Certified correlations of the spin-½ Heisenberg ladder with unequal legs

Each cell n ∈ ℤ has spins aₙ and bₙ of length ½ (ħ = 1), and

H = Σₙ [aₙ·aₙ₊₁ + 0.75 bₙ·bₙ₊₁ + 0.5 aₙ·bₙ].

Bound the mean of O = aₙ·aₙ₊₁, averaged over n, in every ground state, and then other correlations.

Bounds, including those on probabilities, are rounded outwards (lower ones down, upper ones up). Widths and probabilities come from the printed bounds.

The spectrum of O runs from −0.75 to 0.25. A matrix-product state of bond dimension χ = 48 has energy at most U = −0.8665 per cell. A ground state of H is a trial state for H + tΣₙO, so if that operator's energy is at least L(t), then t⟨O⟩ ≥ L(t) − U.

For t = 2, that operator is the sum of the translates of

K = 1.5 a₂·a₃ + 1.5 a₃·a₄ + 0.35 b₁·b₂ + 0.4 b₂·b₃ + 0.1 a₂·b₂ + 0.4 a₃·b₃.

The sectors of K begin at −1.826 for total spin 0, −1.9262 for 1, −1.347 for 2 and 1.0625 for 3. So ⟨O⟩ ≥ (−1.927 + 0.8665)/2 ≥ −0.531.

For t = −1, take

K = 0.4 b₁·b₂ + 0.35 b₂·b₃ + 0.5 a₂·b₂.

The cluster also holds a₃ and a₄, which this operator leaves free but the sectors count. The sectors of K begin at −0.5271 for total spin 0, −0.5271 for 1, −0.5271 for 2 and 0.3125 for 3. So ⟨O⟩ ≤ (−0.528 + 0.8665)/(−1) ≤ −0.338.

Averaged over translations, any state's density matrix on the consecutive sites b₁, a₂, b₂, a₃, b₃, a₄, b₄, a₅, b₅, a₆ (written b₁…a₆) has equal marginals on its first and last eight spins. Minimizing the energy over all such matrices, at round values of t picked with hindsight from the optimization below, gives:

t | L(t) | ⟨O⟩
−1 | −0.500 | ≤ −0.366
−0.5 | −0.681 | ≤ −0.371
−0.2 | −0.8035 | ≤ −0.315
1 | −1.330 | ≥ −0.464
2 | −1.785 | ≥ −0.460
5 | −3.172 | ≥ −0.462

With t optimized for each side, and shown rounded, the interval closes as follows. Each row rests on separate certificates, which are not printed. At infinite t, H drops out, which leaves a bound on O alone, such as an end of its spectrum. Widths are fractions of the operator's spectral range.

best cluster tried of each length, by L(0) | L(0) | best t (lower, upper) | ⟨O⟩ | width | time
a₁…b₂ | −1.344 | ∞, −1.072 | −0.75 to −0.249 | 50% | 0.05 s
a₁…a₃ | −1.097 | ∞, −1.05 | −0.501 to −0.259 | 24% | 0.05 s
b₁…a₄ | −0.939 | ∞, −0.99 | −0.501 to −0.353 | 15% | 0.08 s
a₁…a₄ | −0.934 | ∞, −0.945 | −0.501 to −0.358 | 14% | 0.1 s
a₁…b₄ | −0.934 | ∞, −0.95 | −0.501 to −0.358 | 14% | 0.1 s
a₁…a₅ | −0.900 | 7.4, −0.79 | −0.466 to −0.369 | 9.7% | 0.3 s
b₁…a₆ | −0.889 | 2.2, −0.687 | −0.460 to −0.376 | 8.4% | 1 s

Without any U, b₁…a₆ allows −0.468 to 0.25; with U = −0.562 (χ = 1), −0.468 to −0.094; with U = −0.731 (χ = 2), −0.468 to −0.238; with U = −0.843 (χ = 4), −0.466 to −0.346; with U = −0.8622 (χ = 8), −0.461 to −0.370.

The same method bounds other means. The last two columns, from the density matrix that gives L(0) and from the trial state, are uncertified.

operator | spectral range | proved on b₁…a₆ | width | at L(0) | trial state
aₙ·aₙ₊₁ | 1 | −0.460 to −0.376 | 8.4% | −0.429 | −0.407
bₙ·bₙ₊₁ | 1 | −0.460 to −0.374 | 8.6% | −0.428 | −0.406
aₙ·bₙ | 1 | −0.416 to −0.126 | 29% | −0.277 | −0.311
bₙ·aₙ₊₁ | 1 | 0.092 to 0.238 | 15% | 0.188 | 0.195
bₙ·aₙ₊₂ | 1 | −0.279 to −0.054 | 23% | −0.171 | −0.160
aₙ·aₙ₊₂ | 1 | 0.128 to 0.243 | 12% | 0.201 | 0.173
bₙ·bₙ₊₂ | 1 | 0.121 to 0.245 | 12% | 0.203 | 0.175
bₙ·aₙ₊₃ | 1 | 0.043 to 0.215 | 17% | 0.153 | 0.114
aₙ·aₙ₊₃ | 1 | −0.328 to −0.079 | 25% | −0.205 | −0.129

These averages over n have consequences. The spins aₙ and aₙ₊₁ are entangled for at least some n, as −0.376 < −0.25, the limit for separable states, and form a singlet with mean probability 62.6 to 71.0%. The spins bₙ and bₙ₊₁ are entangled for at least some n, as −0.374 < −0.25, and form a singlet with mean probability 62.4 to 71.0%.